Weighted clusters for the spin-1/2 Heisenberg model on a six-coordinated tetragonal net, J = (1, 0.5)

Spins 1/2 sit on an infinite six-coordinated tetragonal net. Its 3D cell has two sites (A1, A2), and A1(0,0,1) is A1 shifted by (0,0,1) cells. Each cell's six bonds form two symmetry classes:
class 1, J₁ = 1: A1–A1(0,0,1), A2–A2(0,1,0) (making chains)
class 2, J₂ = 0.5: A1–A2, A1–A2(1,0,0), A1–A2(0,0,−1), A1–A2(1,−1,0) (making a connected net)
H = Σ J Sᵢ·Sⱼ counts each bond once, with ħ = 1. Bound the ground-state energy per site, e.

Bounds are rounded outwards (lower ones down, upper ones up). Unless stated otherwise, gaps and percentages come from the printed numbers.

Let c₁, c₂ be the means of ⟨S·S⟩ over each class. Then e = c₁ + c₂. Adding angular momenta shows 2c₁ ≥ −1 on a two-arm star (A1, A1(0,0,1), A1(0,0,−1)) and c₁ + 2c₂ ≥ −3/4 on a triangle (A1, A2, A1(0,0,1)). Multiplying by 0.25 and 0.5 and summing gives e ≥ −0.6250.

Any state bounds e from above. These repeat a unit along the given cell vectors, perhaps with commuting or disjoint gates on top, so that interval arithmetic can evaluate them on the infinite lattice.
optimized unit | repeated by | e ≤
eight unentangled spins | (1,0,0) (0,2,0) (0,0,2) | −0.2795
eight spins with 24 commuting gates exp(−iθSᶻSᶻ), one a bond, in local axes | (1,0,0) (0,2,0) (0,0,2) | −0.4189
one 12-site and two 6-site clusters | (2,−2,0) (1,1,2) (0,1,−2) | −0.4233
one 12-site and two 6-site clusters joined by three 4-site and four 3-site gates | (2,−2,0) (1,1,2) (0,1,−2) | −0.4405

For Anderson's cluster bound, spread one cell's total couplings, 2 for c₁ and 2 for c₂, over the matching terms in a cluster, to make an operator W. Averaged over its symmetry copies, ⟨W⟩ = 2e in the ground state, so e ≥ λ/2 for its lowest eigenvalue λ. The weights can be tuned, and other terms added with weights that cancel over equivalent places, since neither changes that average. These are six of 50 clusters tried with tuned weights, each the best trade-off of bound and simplicity in its size range, except V, picked as a weaker contrast:
I, A1 with four of its six neighbours: A1, A2, A2(0,0,−1), A1(0,0,1), A1(0,0,−1)
II, A1 with four of its six neighbours and two further sites: A1, A2, A2(0,0,−1), A1(0,0,1), A1(0,0,−1), A1(0,0,2), A1(0,0,−2)
III, A1 with its six neighbours and four further sites: A1, A2, A2(0,0,−1), A1(0,0,1), A1(0,0,−1), A2(1,0,0), A2(1,−1,0), A2(0,0,1), A2(0,0,−2), A1(0,0,2), A1(0,0,−2)
IV, a class-1 bond with its nine neighbours and two further sites: A1, A1(0,0,1), A2, A2(0,0,1), A2(0,0,−1), A1(0,0,−1), A1(0,0,2), A1(0,0,−2), A1(0,0,3), A2(1,0,0), A2(1,−1,0), A2(1,0,1), A2(1,−1,1)
V, a class-1 bond with its nine neighbours and two further sites: A1, A1(0,0,1), A2, A2(0,0,1), A2(0,0,−1), A1(0,0,−1), A1(0,0,2), A2(0,0,2), A2(0,0,−2), A2(1,0,0), A2(1,−1,0), A2(1,0,1), A2(1,−1,1)
VI, a class-1 bond with its nine neighbours and four further sites: A1, A1(0,0,1), A2, A2(0,0,1), A2(0,0,−1), A1(0,0,−1), A1(0,0,2), A2(1,0,0), A2(1,−1,0), A2(1,0,1), A2(1,−1,1), A1(1,0,1), A1(1,−1,1), A1(0,0,−2), A1(0,0,3)

The table has certified lower bounds on e, with the number of free weights in brackets. The gap is from a row's best bound to the best trial state's energy, relative to that energy's magnitude, 0.4405.
cluster | sites | bonds by class | equal weights | tuned weights | added pair terms | added four-site terms | gap | seconds
I | 5 | 2+4 | −0.6103 | −0.5462 (1) | none free | none free | 24% | <0.1
II | 7 | 4+4 | −0.6684 | −0.5325 (2) | −0.5312 (4) | −0.5285 (10) | 20% | 0.1
III | 11 | 5+10 | −0.5922 | −0.5116 (6) | −0.5107 (11) | −0.5091 (59) | 16% | 2
IV | 13 | 7+10 | −0.6319 | −0.5071 (6) | −0.5042 (15) | not run | 14% | 2
V | 13 | 5+12 | −0.6763 | −0.5286 (6) | −0.5265 (15) | not run | 20% | 2
VI | 15 | 7+14 | −0.6619 | −0.5070 (7) | −0.5042 (19) | not run | 14% | 20
On IV, tuned weights close 65% of the gap from −0.6319 and added pair terms 1.5%. The 11 sites of III beat the 13 of V by 0.0174.

Number the sites of IV from 1 to 13. Each row's terms share its weight evenly.
for | terms | equal weight | mean in a ground state of that W | tuned weight
c₁ | 1–2 | 2/7 | −0.199 | 0.72
c₁ | 1–6, 2–7 | 4/7 | −0.120 | 0.958
c₁ | 6–8, 7–9 | 4/7 | −0.720 | 0.229
c₁ | 10–11, 12–13 | 4/7 | −0.750 | 0.093
c₂ | 1–3, 2–3 | 0.4 | −0.214 | 0.653
c₂ | 1–5, 2–4 | 0.4 | −0.551 | 0.444
c₂ | 1–10, 1–11, 2–12, 2–13 | 0.8 | 0.000 | 0.555
c₂ | 4–7, 5–6 | 0.4 | 0.020 | 0.348
Equal weights let c₁ be −0.750 on 10–11 but −0.120 on the equivalent 1–6. Tuning gives these two terms the weights 0.047 and 0.48, and both means become −0.424 in a mixture of the tuned W's lowest states. For total Sᶻ = 1/2, 3/2, 5/2, 7/2, 9/2, W's lowest levels are −1.0143, −1.0124, −1.0029, −0.9689, −0.8977, and no other sector goes below the least of them. With these rounded weights, interval Cholesky factorization proves W ≥ −1.0143, so e ≥ −0.5072. The table's −0.5071 comes from a separate certificate, with the weights tuned to seven decimals.

That optimum still tells apart operators that the lattice makes equivalent. Added terms equalize the sets (a), (b) and (c) in turn, each the best of up to four tried, using three of the nine further free weights.
set | added terms | mean just before its turn | weight
(a) | S·S on 6–12, 6–13, 7–10, 7–11 | −0.052 | 0.075
(a) | S·S on 8–10, 8–11, 9–12, 9–13 | −0.102 | −0.075
(b) | S·S on 1–9, 2–8 | −0.164 | 0.05
(b) | S·S on 6–7 | −0.226 | −0.05
(c) | S·S on 3–10, 3–11, 3–12, 3–13 | 0.015 | −0.028
(c) | S·S on 4–12, 4–13, 5–10, 5–11 | 0.050 | 0.028
The eight earlier weights are now 0.768, 0.969, 0.181, 0.082, 0.658, 0.461, 0.552, 0.329. With this rounding, W ≥ −1.0090, so e ≥ −0.5045, a gain of 0.0027. With unrounded weights, the three steps bring 57%, 32% and 11% of the gain. The table's −0.5042 comes from a separate certificate, with all 15 free weights tuned to seven decimals.

The best lower bound is the table's entry for IV with added pair terms, whose certificate isn't printed. So −0.5042 ≤ e ≤ −0.4405, which is 0.1610 to 0.2247 below the unentangled state's −0.2795. Diagonalizing 18 sites with periods (2,−1,0) (1,0,2) (0,2,−1) gives an uncertified −0.4625.
uncertified mean | optimum of cluster IV | best trial state | difference × coefficient in e
c₁ | −0.4247 | −0.4250 | −0.0003
c₂ | −0.0795 | −0.0156 | 0.0639
The last column adds up to 0.0636, which differs from cluster IV's gap of 0.0637 owing to rounding.

Retuning cluster IV, without added terms, at other values of J₂ gives these bounds, beside its uncertified means:
J₂ | e ≥ | c₁ | c₂
−0.1 | −0.4685 | −0.47 | 0.01
0.1 | −0.4686 | −0.47 | −0.01
0.3 | −0.4809 | −0.45 | −0.05
0.7 | −0.5471 | −0.38 | −0.12
0.9 | −0.6048 | −0.30 | −0.17
1.3 | −0.8086 | −0.01 | −0.31
Used as a trial state at another J₂, the original ground state has energy e + (2c₂)(J₂ − 0.5), which can't be below that row's bound. Since e ≤ −0.4405, J₂ = 0.9 gives c₂ ≥ (−0.6048 + 0.4405)/0.8 ≥ −0.206 and J₂ = −0.1 gives c₂ ≤ (−0.4685 + 0.4405)/(−1.2) ≤ 0.024.